A perturbation series with a proved remainder for a hindered plane rotor

A plane rotor has H = −d²/dθ² + V with V = gP and P = −cos 2θ, on 2π-periodic functions and in units of its rotational constant. E₀ is its lowest energy. Enclose E₀ for every g ≥ 0.

Bounds are rounded outwards (lower ones down, upper ones up). Percentage gaps come from the rounded numbers as printed.

The ground state has no node, so work among states even in θ. Put c = cos θ ∈ [−1, 1].

For W = w(c) sin θ, E₀ lies between the extremes of the local energy of exp(−∫W), U = V + W′ − W², where W′ = cw − (1 − c²)dw/dc. Expand W = gW₁ + g²W₂, and make U constant order by order. At order k, Wₖ′ must be a source's mean minus that source, where ⟨cⁿ⁺²⟩/⟨cⁿ⟩ = (n + 1)/(n + 2) and odd moments vanish.

Order 1. The source is P = 1 − 2c², with mean −1 + 1 = 0. So W₁′ = 2c² − 1 and W₁ = c sin θ.

Order 2. The source is −W₁² = c⁴ − c², with mean 3/8 − 1/2 = −1/8. So W₂′ = −c⁴ + c² − 1/8 and W₂ = (c/8 − c³/4) sin θ.

What remains is U = −g²/8 + g³A − g⁴W₂², with A = −2W₁W₂ = −c⁶/2 + 3c⁴/4 − c²/4. Now
  4A + 1/10 = −2c⁶ + 3c⁴ − c² + 1/10 = (c² − 1/5)²(21/10 − 2c²) + (1/10)(c² − 2/5)² ≥ 0
  1/10 − 4A = 2c⁶ − 3c⁴ + c² + 1/10 = 2c²(c² − 4/5)² + (1/5)(c² − 7/10)² + 1/500 ≥ 0
and as |cⁿ sin θ| ≤ √(nⁿ/(n + 1)ⁿ⁺¹), |W₂| ≤ (1/8)(3√3/8 + 1/2) ≤ √(1/44). So
  −g²/8 − g³/40 − g⁴/44 ≤ E₀ ≤ g³/40 − g²/8

At three couplings, the last bounds on E₀ and their gap as a share of the second-order term are
g | lower | upper | numerical (uncertified) | size of that term | gap
1/8 | −0.002008 | −0.001904 | −0.001952 | 0.00195 | 5.3%
1/2 | −0.0358 | −0.0281 | −0.0310 | 0.0313 | 25%
2 | −1.07 | −0.30 | −0.46 | 0.500 | 154%